A strict-correlation bound on the ground state of three electrons hopping on 5 sites of a kagome lattice

A finite lattice model has three spin-½ electrons, at most two per site. Along two unit vectors at 60°, the sites are A (0,0), B (1,0), C (2,0), D (0,1), E (0,2):

  A B C
   D
    E

The Coulomb pair energy 120/r is rounded to w = 120, 69, 60 at squared distances r² = 1, 3, 4. A pair on one site has w = 180. With n_i counting the particles on site i, the Hamiltonian is Ĥ = T + W, where W is the total repulsion and T hops with amplitude −t = −30 along the bonds AB, AD, BC, BD, DE. E₀ is its lowest eigenvalue.

Bounds are rounded outwards (lower ones down, upper ones up). Gaps come from the printed numbers.

The pair energies are
    A   B   C   D   E
A 180 120  60 120  60
B     180 120 120  69
C         180  69  60
D             180 120
E                 180

Upper bounds. Without hopping, the best configuration (list of occupied sites) is ACE, with repulsion 60 + 60 + 60 = 180, so E₀ ≤ 180. A trial vector from diagonalizing 50 states of least |S_z| gives E₀ ≤ 118.72, with ⟨n⟩ = A 0.66, B 0.37, C 0.81, D 0.37, E 0.81 (rounding makes them total 3.02). Gaps are relative to the 61.28 that hopping gains.

Lower bounds. For any potential u, Ĥ = (T + Σ u_i n_i) + (W − Σ u_i n_i). The first part describes free fermions, and is at least the sum of its lowest filled levels, which are rounded down here. The second is classical, and is at least its minimum over the 30 configurations.
1. Take u = 0. The filled levels sum to −2·69.09 − 18.55 = −156.73. The classical minimum is 180, at ACE. So E₀ ≥ 23.27 (gap 156%).
2. Take the mean field of the trial occupations, Σ_{j≠i} w_ij ⟨n_j⟩ + 90⟨n_i⟩, rounded and shifted: u = (14, 79, 0, 79, 0). The filled levels sum to −2·27.38 − 7.72 = −62.48. The classical minimum is 309 − 158 = 151, at BCD (tied with BDE). So E₀ ≥ 88.52 (gap 49%).
3. Maximize over u, which is Kohn–Sham theory with the strictly correlated functional, and round: u = (9, 69, 0, 69, 0). The filled levels sum to −2·32.36 − 8.39 = −73.11. The classical minimum is 249 − 78 = 171, at ABE (tied with ACD, ACE, BCD and BDE). So E₀ ≥ 97.89 (gap 34%).

Before u is rounded, mixtures of the free ground states and of the classical minima share one density, A 0.72, B 0.38, C 0.76, D 0.38, E 0.76 (uncertified). The determinant of the filled levels is itself a trial state, with energy at most 144.0. The gap of 20.83 has two sources: the trial vector lies 11.55 above step 3's sum of levels and 9.28 above its classical minimum. Eight of the vector's likeliest configurations are
configuration | repulsion W | Σu | W − Σu above its minimum | probability
ACE | 60 + 60 + 60 = 180 | 9 | 0 | 0.384
BCE | 120 + 69 + 60 = 249 | 69 | 9 | 0.109
CDE | 69 + 60 + 120 = 249 | 69 | 9 | 0.109
ABE | 120 + 60 + 69 = 249 | 78 | 0 | 0.097
ACD | 60 + 120 + 69 = 249 | 78 | 0 | 0.097
BCD | 120 + 120 + 69 = 309 | 138 | 0 | 0.032
BDE | 120 + 69 + 120 = 309 | 138 | 0 | 0.032
BBE | 180 + 69 + 69 = 318 | 138 | 9 | 0.029

Changing the hopping, with u optimized anew and each gap relative to that hopping's gain:
t | E₀ ≥, with u = 0 | E₀ ≥, best u | E₀ ≤ | gap
2 | 169.5 | 179.568 | 179.765 | 84%
8 | 138.2 | 172.87 | 176.05 | 81%
20 | 75.5 | 138.65 | 153.01 | 53%
30 | 23.2 | 97.89 | 118.72 | 34%
80 | −237.9 | −146.59 | −117.71 | 9.7%
200 | −864.8 | −766.79 | −735.32 | 3.4%